Temple's inequality for a lattice exciton on a graph of six sites and 14 bonds

The bonds ⟨ij⟩ are 1–2, 1–3, 1–4, 1–5, 2–3, 2–4, 2–5, 2–6, 3–4, 3–5, 3–6, 4–5, 4–6, 5–6. An electron hops with amplitude −t and a hole with −t′. They have energy U on the same site and V on bonded sites. Enclose the lowest eigenvalue E₀ for
  (a) t = 2; t′ = 4 on 2–3, 2–4, 2–5, 3–4, 3–5, 4–5 and 3 elsewhere; U = −8; V = −1
  (b) t = 1; t′ = 3; U = −3; V = −2
  (c) t = 1; t′ = 2; U = −8; V = −2

Bounds on energies and overlaps are rounded outwards (lower ones down, upper ones up). Percentages come from the rounded numbers as printed.

(a) Let ψ depend on the particles' sites, in the order named. No off-diagonal element is positive, so by Perron–Frobenius some ground state is nonnegative and has every symmetry. Up to the site permutations (2 3 4 5), (1 6) and (2 3), the amplitudes (with their weights) are ψ₁ on [1,1] (2), ψ₂ on [1,2] (8), ψ₃ on [1,6] (2), ψ₄ on [2,1] (8), ψ₅ on [2,2] (4), ψ₆ on [2,3] (12). The weight w counts the configurations that share an amplitude. H is symmetric for the squared norm Σ wψ², and ⟨H⟩ = Σ wψ(Hψ)/Σ wψ². On the amplitudes, H acts as
  (Hψ)₁ = −8ψ₁ − 12ψ₂ − 8ψ₄
  (Hψ)₂ = −3ψ₁ − 13ψ₂ − 3ψ₃ − 2ψ₅ − 6ψ₆
  (Hψ)₃ = −12ψ₂ − 8ψ₄
  (Hψ)₄ = −2ψ₁ − 2ψ₃ − 7ψ₄ − 3ψ₅ − 9ψ₆
  (Hψ)₅ = −4ψ₂ − 6ψ₄ − 8ψ₅ − 18ψ₆
  (Hψ)₆ = −4ψ₂ − 6ψ₄ − 6ψ₅ − 13ψ₆

Delete row and column 6. What is left maps (5, 4, 4, 2, 3) to (−104, −85, −64, −41, −52), so none of its levels is below the smallest entry-by-entry ratio of the second vector to the first (Barta). By interlacing, the second level of these equations is at least β = −85/4. Then ⟨(H − E₀)(H − β)⟩ ≥ 0 gives E₀ ≥ ⟨H⟩ − σ²/(β − ⟨H⟩), for a state of variance σ² with ⟨H⟩ < β (Temple), while E₀ ≤ ⟨H⟩.

ψ = (2, 3, 2, 2, 4, 3) has Hψ = (−68, −77, −52, −61, −110, −87), and
  ⟨ψ|ψ⟩ = 8 + 72 + 8 + 32 + 64 + 108 = 292
  ⟨ψ|Hψ⟩ = −272 − 1848 − 208 − 976 − 1760 − 3132 = −8196
  ⟨Hψ|Hψ⟩ = 9248 + 47432 + 5408 + 29768 + 48400 + 90828 = 231084
So ⟨H⟩ = −8196/292 = −2049/73 ≤ −28.0684 and σ² = 231084/292 − (8196/292)² ≈ 3.5433. In terms of the three sums, Temple's bound is (β⟨ψ|Hψ⟩ − ⟨Hψ|Hψ⟩)/(β⟨ψ|ψ⟩ − ⟨ψ|Hψ⟩), so E₀ ≥ [−(85/4)·(−8196) − 231084]/[−(85/4)·292 + 8196] ≥ −28.5882.

ψ = (8, 9, 6, 8, 14, 11) has Hψ = (−236, −253, −172, −225, −394, −311), and
  ⟨ψ|ψ⟩ = 128 + 648 + 72 + 512 + 784 + 1452 = 3596
  ⟨ψ|Hψ⟩ = −3776 − 18216 − 2064 − 14400 − 22064 − 41052 = −101572
  ⟨Hψ|Hψ⟩ = 111392 + 512072 + 59168 + 405000 + 620944 + 1160652 = 2869228
So ⟨H⟩ = −101572/3596 ≤ −28.2458 and σ² = 2869228/3596 − (101572/3596)² ≈ 0.0675. Then E₀ ≥ [−(85/4)·(−101572) − 2869228]/[−(85/4)·3596 + 101572] ≥ −28.2555. This state's squared overlap with the ground state is at least (β − ⟨H⟩)/(β − E₀) (Eckart), and so by the lower bound at least 0.998.

Hence −28.2555 ≤ E₀ ≤ −28.2458, a gap of 0.048% of the trial energy's depth below the best unsymmetrized configuration (at −8). Numerically (uncertified) E₀ ≈ −28.24885, so the lower bound has 69% of the slack.

(b) Now
  (Hψ)₁ = −3ψ₁ − 12ψ₂ − 4ψ₄
  (Hψ)₂ = −3ψ₁ − 11ψ₂ − 3ψ₃ − ψ₅ − 3ψ₆
  (Hψ)₃ = −12ψ₂ − 4ψ₄
  (Hψ)₄ = −ψ₁ − ψ₃ − 5ψ₄ − 3ψ₅ − 9ψ₆
  (Hψ)₅ = −2ψ₂ − 6ψ₄ − 3ψ₅ − 12ψ₆
  (Hψ)₆ = −2ψ₂ − 6ψ₄ − 4ψ₅ − 10ψ₆

Delete row and column 6. What is left maps (5, 5, 4, 2, 2) to (−83, −84, −68, −25, −28), so β = −17.

ψ = (3, 3, 2, 3, 4, 4) has Hψ = (−57, −64, −48, −68, −84, −80), and
  ⟨ψ|ψ⟩ = 18 + 72 + 8 + 72 + 64 + 192 = 426
  ⟨ψ|Hψ⟩ = −342 − 1536 − 192 − 1632 − 1344 − 3840 = −8886
  ⟨Hψ|Hψ⟩ = 6498 + 32768 + 4608 + 36992 + 28224 + 76800 = 185890
So ⟨H⟩ = −8886/426 = −1481/71 ≤ −20.8591 and σ² = 185890/426 − (8886/426)² ≈ 1.2572. Then E₀ ≥ [−17·(−8886) − 185890]/[−17·426 + 8886] = −8707/411 ≥ −21.1850.

ψ = (11, 12, 9, 12, 15, 14) has Hψ = (−225, −249, −192, −251, −309, −296), and
  ⟨ψ|ψ⟩ = 242 + 1152 + 162 + 1152 + 900 + 2352 = 5960
  ⟨ψ|Hψ⟩ = −4950 − 23904 − 3456 − 24096 − 18540 − 49728 = −124674
  ⟨Hψ|Hψ⟩ = 101250 + 496008 + 73728 + 504008 + 381924 + 1051392 = 2608310
So ⟨H⟩ = −124674/5960 ≤ −20.9184 and σ² = 2608310/5960 − (124674/5960)² ≈ 0.0541. Then E₀ ≥ [−17·(−124674) − 2608310]/[−17·5960 + 124674] ≥ −20.9323. This state's squared overlap with the ground state is at least 0.996.

Hence −20.9323 ≤ E₀ ≤ −20.9184, a gap of 0.078% of the trial energy's depth below the best unsymmetrized configuration (at −3). Numerically E₀ ≈ −20.9219, so the lower bound has 75% of the slack.

(c) Now
  (Hψ)₁ = −8ψ₁ − 8ψ₂ − 4ψ₄
  (Hψ)₂ = −2ψ₁ − 8ψ₂ − 2ψ₃ − ψ₅ − 3ψ₆
  (Hψ)₃ = −8ψ₂ − 4ψ₄
  (Hψ)₄ = −ψ₁ − ψ₃ − 5ψ₄ − 2ψ₅ − 6ψ₆
  (Hψ)₅ = −2ψ₂ − 4ψ₄ − 8ψ₅ − 9ψ₆
  (Hψ)₆ = −2ψ₂ − 4ψ₄ − 3ψ₅ − 8ψ₆

Delete row and column 6. What is left maps (5, 3, 3, 2, 3) to (−72, −43, −32, −24, −38), so β = −72/5.

ψ = (2, 2, 1, 2, 3, 2) has Hψ = (−40, −31, −24, −31, −54, −37), and
  ⟨ψ|ψ⟩ = 8 + 32 + 2 + 32 + 36 + 48 = 158
  ⟨ψ|Hψ⟩ = −160 − 496 − 48 − 496 − 648 − 888 = −2736
  ⟨Hψ|Hψ⟩ = 3200 + 7688 + 1152 + 7688 + 11664 + 16428 = 47820
So ⟨H⟩ = −2736/158 = −1368/79 ≤ −17.3164 and σ² = 47820/158 − (2736/158)² ≈ 2.7986. Then E₀ ≥ [−(72/5)·(−2736) − 47820]/[−(72/5)·158 + 2736] = −3509/192 ≥ −18.2761.

ψ = (11, 9, 6, 9, 16, 11) has Hψ = (−196, −155, −108, −160, −281, −190), and
  ⟨ψ|ψ⟩ = 242 + 648 + 72 + 648 + 1024 + 1452 = 4086
  ⟨ψ|Hψ⟩ = −4312 − 11160 − 1296 − 11520 − 17984 − 25080 = −71352
  ⟨Hψ|Hψ⟩ = 76832 + 192200 + 23328 + 204800 + 315844 + 433200 = 1246204
So ⟨H⟩ = −71352/4086 = −3964/227 ≤ −17.4625 and σ² = 1246204/4086 − (71352/4086)² ≈ 0.0528. Then E₀ ≥ [−(72/5)·(−71352) − 1246204]/[−(72/5)·4086 + 71352] = −3461/198 ≥ −17.4798. This state's squared overlap with the ground state is at least 0.994.

Hence −17.4798 ≤ E₀ ≤ −17.4625, a gap of 0.18% of the trial energy's depth below the best unsymmetrized configuration (at −8). Numerically E₀ ≈ −17.4664, so the lower bound has 77% of the slack.